Delsarte–Yudin bounds for 111 axes on ℝP³ with the Riesz repulsion 1/r²

N = 111 undirected axes in ℝ⁴ act as classical particles. Two at an angle θ have the distance r = sin θ. (As unit quaternions they are orientations of a rigid body, and θ is half the rotation angle.) The energy E sums 1/r² over all 6105 pairs, and E₀ is its minimum.

Bounds are rounded outwards (lower ones down, upper ones up). Gaps come from the printed bounds, and shares of the gap are rounded so that they add up.

With t = cos²θ, a pair has f(t) = 1/(1 − t). The zonal polynomials of ℝP³ are P₁ = (4t − 1)/3, P₂ = (16t² − 12t + 1)/5, P₃ = (64t³ − 80t² + 24t − 1)/7, P₄ = (256t⁴ − 448t³ + 240t² − 40t + 1)/9, P₅ = (1024t⁵ − 2304t⁴ + 1792t³ − 560t² + 60t − 1)/11, P₆ = (4096t⁶ − 11264t⁵ + 11520t⁴ − 5376t³ + 1120t² − 84t + 1)/13, … By the addition theorem, each structure factor S_k = 1 + (2/111) Σ_pairs P_k(t) is a sum of squares. For h = Σ c_k P_k,
E = 6160.5 c₀ − 55.5 h(1) + Σ_pairs (f − h) + 55.5 Σ_(k≥1) c_k S_k,
so E₀ ≥ 6160.5 c₀ − 55.5 h(1) if h ≤ f and c₁, c₂, … ≥ 0.

Where should h touch f? The uniform moments are ⟨t^j⟩ = 1/4, 1/8, 5/64, 7/128, 21/512, 33/1024, 429/16384, … If S₁ to S_m vanished, a particle's 110 partners would have Σ t^j = 111⟨t^j⟩ − 1 = 107/4, 103/8, 491/64, 649/128, 1819/512, 2639/1024, 31235/16384, … up to j = m. Rule m, the Gauss or Radau quadrature for these sums, puts w partners at each root t of a polynomial. As f's derivatives are nonnegative, its Hermite interpolant there is an h ≤ f. Each has c_k ≥ 0, and proves E₀ ≥ 55.5 Σ w f. The last column is the rule's own 1 + Σ w P_(m+1)(t), which no real configuration can make negative. All entries are calculated from the unrounded t and w.
m | polynomial | t (w) | f(t) | lower bound | S_(m+1)
1 | 440t − 107 | 0.243 (110) | 1.321 | 8066 | −20
2 | t(214t − 103) | 0 (54.42), 0.481 (55.58) | 1.000, 1.928 | 8967 | −13
3 | 1616t² − 1152t + 91 | 0.090 (78.42), 0.622 (31.58) | 1.099, 2.648 | 9426 | −9.3
4 | t(1456t² − 1360t + 237) | 0 (35.59), 0.232 (54.2), 0.702 (20.2) | 1.000, 1.302, 3.359 | 9657 | −6.1
5 | 4864t³ − 5520t² + 1488t − 55 | 0.044 (56.93), 0.347 (38.35), 0.744 (14.72) | 1.046, 1.531, 3.910 | 9756.8 | −3.0
6 | t(880t³ − 1128t² + 390t − 31) | 0 (24.17), 0.113 (43.37), 0.409 (29.73), 0.759 (12.73) | 1.000, 1.128, 1.693, 4.152 | 9783.3 | 1.2
At m = 7, 768t⁴ − 896t³ + 240t² − 1 has a root outside (0, 1). Rule 6 has S₈ = 7.5, S₉ = −4.7, S₁₀ = 1.5, S₁₁ = 0.88, S₁₂ = 1.1.

For an explicit h of degree 5, round the nodes to 0.05, 0.05, 0.35, 0.35, 0.75, 0.75 (doubled where h is tangent). Calculated unrounded and shown to 5 decimals, f's divided differences are
order 0: 1.05263, 1.05263, 1.53846, 1.53846, 4, 4
order 1: 1.10803, 1.61943, 2.36686, 6.15385, 16
order 2: 1.70467, 2.49144, 9.46746, 24.61538
order 3: 2.62256, 9.96574, 37.86982
order 4: 10.49026, 39.86297
order 5: 41.96102
h = 1.05263 + 1.10803(t − 0.05) + 1.70467(t − 0.05)² + 2.62256(t − 0.05)²(t − 0.35) + 10.49026(t − 0.05)²(t − 0.35)² + 41.96102(t − 0.05)²(t − 0.35)²(t − 0.75)
= 0.99277 + 1.34249t − 4.15414t² + 27.58937t³ − 54.54933t⁴ + 41.96102t⁵
= 1.70244 + 3.47437 P₁ + 3.53718 P₂ + 2.61601 P₃ + 1.40143 P₄ + 0.45075 P₅.
Here f − h = (t − 0.05)²(t − 0.35)²(t − 0.75)² f⁽⁶⁾(ξ)/720 ≥ 0, h(1) = 13.1822 and E₀ ≥ 9756.

Rule 6 violates S₉ ≥ 0. Linear programs go further, with h ≤ f proved in interval arithmetic.
degree | k > 6 held at S_k ≈ 0 | nearest shells t (w) with w ≥ 0.01, uncertified | lower bound | next S_k ≤ −0.002 (k ≤ 22) | seconds
9 | 9 | 0.147 (35.1), 0.423 (27.38), 0.761 (12.46) | 9785.7 | S₁₀ = −3.5 | 0.03
10 | 9, 10 | 0.225 (21.99), 0.445 (22.88), 0.763 (12.13) | 9788.0 | S₁₁ = −1.9 | 0.04
11 | 9, 10, 11 | 0.293 (18.82), 0.468 (18), 0.764 (11.91) | 9789.24 | S₁₄ = −1.8 | 0.05
14 | 9, 10, 11, 14 | 0.302 (18.47), 0.471 (17.31), 0.765 (11.89) | 9789.33 | S₁₇ = −1.4 | 0.08
22 | 9, 10, 11, 14, 17, 18 | 0.306 (18.13), 0.472 (17.05), 0.765 (11.88) | 9789.36 | – | 0.06

The best of 1000 numerical descents has, numerically, 111 inequivalent sites, with t from 0 to 0.823. Its verified energy gives 9789.36 ≤ E₀ ≤ 9798.76. Random positions average 12210, so the correlation energy (the amount that the upper bound saves) is 2411. Relative to the correlation energy, the gap is 72% at degree 1, 34% at 2, 15% at 3, 5.9% at 4, 1.7% at 5, 0.64% at 6, 0.54% at 9, 0.45% at 10, 0.39% at 11, 0.39% at 14 and 0.39% at 22.

Of the remaining gap of 9.40, Σ (f − h) supplies 58.4% (all shares are uncertified, and from unrounded values). Here the trial's pairs are assigned to the relaxed optimum's nearest shell in t:
r | partners, relaxed | partners, trial | share of gap
0.485 | 11.9 | 12.38 | 51.9%
0.727 | 17.0 | 16.43 | 5.9%
0.833 | 18.1 | 18.54 | 0.5%
0.933 | 21.2 | 16.63 | 0.1%
0.961 | 13.0 | 17.57 | under 0.1%
0.992 | 21.0 | 16.67 | under 0.1%
1.000 | 7.75 | 11.78 | under 0.1%
The S_k supply 41.6%, with 6.9% from those that the next table leaves out. Forbidding P_k at degree 22 adds the last column to the relative gap. A 0 means zero within the solvers' tolerance.
k | c_k | relaxed S_k | trial S_k | share of gap | loss
1 | 3.62 | 0 | 1.4×10⁻⁵ | under 0.1% | 135%
2 | 3.84 | 0 | 0.0011 | 2.6% | 62%
4 | 1.86 | 0 | 0.0028 | 3.1% | 13%
5 | 0.841 | 0 | 0.013 | 6.3% | 5.2%
6 | 0.223 | 0 | 0.078 | 10.3% | 0.97%
7 | 0 | 2.5 | 2.8 | 0% | 0
8 | 0 | 3.4 | 2.4 | 0% | 0
9 | 0.0408 | 0 | 0.24 | 5.7% | 0.19%
10 | 0.0407 | 0 | 0.28 | 6.7% | 0.14%

No slack term can exceed the gap, so a ground state has every r ≥ 0.21 (by interval bounds on the last f − h; the trial's least is 0.421) and S₁ ≤ 9.40/(55.5c₁) ≤ 0.047.